The order of the low levels of LiHeH₂⁵⁺ (line with spacings R, 2R/3 and R, R = 1.25 bohr)

Two electrons move in the continuum around fixed nuclei: Li, H(1), He and H(2) lie on a line in that order, with spacings R, 2R/3 and R, where R = 1.25. In atomic units Ĥ = h₁ + h₂ + 1/r₁₂, with h = −∇²/2 − 3/r_Li − 1/r_H(1) − 2/r_He − 1/r_H(2). Energies omit the nuclear repulsion, 2/0.8333 + 2/1.25 + 3/1.25 + 1/2.0833 + 6/2.0833 + 3/3.3333 ≈ 10.660. The point group is C∞v, of whose rotations about the z axis only multiples of 45° are used to sort the states. Levels are numbered 1¹Σ⁺, 2¹Σ⁺, … in each sector. How much of their order can be proved?

Bounds are rounded outwards (lower ones down, upper ones up). Gaps come from the printed numbers.

The states of h below −1.26 are counted by the eigenvalues above 1 of its Birman–Schwinger kernel. Expanding that in 2024 Sturmians, with a bound on the rest, shows that eigenvalue number 26 is at most 0.981, so there are only 25: 9×σ + 5×π + 2×δ + φ. Gaussian orbitals |i⟩ approximate those, and 4×σ + 2×π more allow for correlation. Bounds on their residuals prove h ≥ Σ eᵢ|i⟩⟨i| − 1.26(1 − P), where P projects on all 33. These are the main ones used below, with their radius about the centre of charge, their mean inverse distance from each kind of centre (which shows where they sit) and their e:

orbital | √⟨r²⟩ | ⟨1/r_Li⟩ | ⟨1/r_H(1)⟩ | ⟨1/r_He⟩ | ⟨1/r_H(2)⟩ | e
1σ | 1.30 | 2.87 | 0.90 | 0.53 | 0.31 | −6.627
2σ | 1.02 | 0.67 | 1.38 | 2.00 | 0.70 | −5.468
3σ | 1.40 | 0.83 | 1.21 | 1.06 | 0.79 | −3.638
1π | 1.53 | 0.72 | 0.82 | 0.68 | 0.41 | −3.156
4σ | 2.1 | 0.52 | 0.64 | 0.89 | 0.85 | −2.713
5σ | 2.3 | 0.77 | 0.56 | 0.46 | 0.45 | −2.529
2π | 1.9 | 0.64 | 0.62 | 0.66 | 0.49 | −2.478

Without repulsion a configuration has its bare energy, the sum of its e. A state with an electron outside P is only known to lie above −6.627 − 1.26 = −7.887, a ceiling on every bound from these orbitals. Bazley's projection restores part of the repulsion: by Cauchy–Schwarz, 1/r₁₂ is at least the operator that is (Q r₁₂ Q)⁻¹ on a set Q of configurations and 0 elsewhere, so that replacement lowers every level. Here Q holds all 1089 products, and the true Ĥ in the same space gives upper bounds (31 s). Each gap is relative to the level's distance below the one-electron ion at −6.624.

level | leading configuration (uncertified) | its bare energy | lower | upper | gap
1¹Σ⁺ | (1σ)² 63% | −6.627 − 6.627 = −13.254 | −11.878 | −11.802 | 1.5%
1³Σ⁺ | 1σ 2σ over 99% | −6.627 − 5.468 = −12.095 | −11.549 | −11.535 | 0.29%
2¹Σ⁺ | 1σ 2σ 62% | −6.627 − 5.468 = −12.095 | −11.327 | −11.223 | 2.3%
3¹Σ⁺ | (2σ)² 95% | −5.468 − 5.468 = −10.936 | −9.825 | −9.714 | 3.6%
2³Σ⁺ | 1σ 3σ 95% | −6.627 − 3.638 = −10.265 | −9.663 | −9.644 | 0.63%
4¹Σ⁺ | 1σ 3σ 84% | −6.627 − 3.638 = −10.265 | −9.557 | −9.502 | 1.9%
1³Π | 1σ 1π 94% | −6.627 − 3.156 = −9.783 | −9.178 | −9.164 | 0.55%
1¹Π | 1σ 1π 89% | −6.627 − 3.156 = −9.783 | −9.145 | −9.123 | 0.88%
3³Σ⁺ | 1σ 4σ 94% | −6.627 − 2.713 = −9.340 | −8.887 | −8.869 | 0.80%
5¹Σ⁺ | 1σ 4σ 85% | −6.627 − 2.713 = −9.340 | −8.840 | −8.795 | 2.1%
4³Σ⁺ | 1σ 5σ 92% | −6.627 − 2.529 = −9.156 | −8.573 | −8.554 | 0.98%
2³Π | 1σ 2π 89% | −6.627 − 2.478 = −9.105 | −8.550 | −8.526 | 1.3%

The same calculation puts every other level at −8.517 or above, so exactly 5·1 + 1·2 + 4·3 + 2·6 = 31 states lie lower, counting each level's spin and spatial degeneracy. The proved order is 1¹Σ⁺ < 1³Σ⁺ < 2¹Σ⁺ < 3¹Σ⁺ < 2³Σ⁺ < 4¹Σ⁺ < 1³Π < 1¹Π < 3³Σ⁺ < 5¹Σ⁺ < 4³Σ⁺ < 2³Π.

Separate Temple–Lehmann bounds with correlated Gaussians narrow 1¹Σ⁺ to [−11.80726, −11.807080], 1³Σ⁺ to [−11.5358437, −11.5357851], 2¹Σ⁺ to [−11.23294, −11.23260] and 1³Π to [−9.16692, −9.16589].

Where one configuration makes up at least half of both a triplet and a singlet of the same symmetry, the best of these enclosures test Hund's rule. The means are those of the pure configuration in each spin:

configuration | levels | ⟨r₁₂⟩ | ⟨1/r₁₂⟩ | singlet − triplet | lower level
1σ 2σ | 1³Σ⁺, 2¹Σ⁺ | 1.96, 1.82 | 0.564, 0.728 | [0.3028451, 0.3032437] | triplet
1σ 3σ | 2³Σ⁺, 4¹Σ⁺ | 1.94, 1.84 | 0.658, 0.849 | [0.087, 0.161] | triplet
1σ 1π | 1³Π, 1¹Π | 1.77, 1.68 | 0.669, 0.764 | [0.02089, 0.04392] | triplet
1σ 4σ | 3³Σ⁺, 5¹Σ⁺ | 2.65, 2.63 | 0.464, 0.518 | [0.029, 0.092] | triplet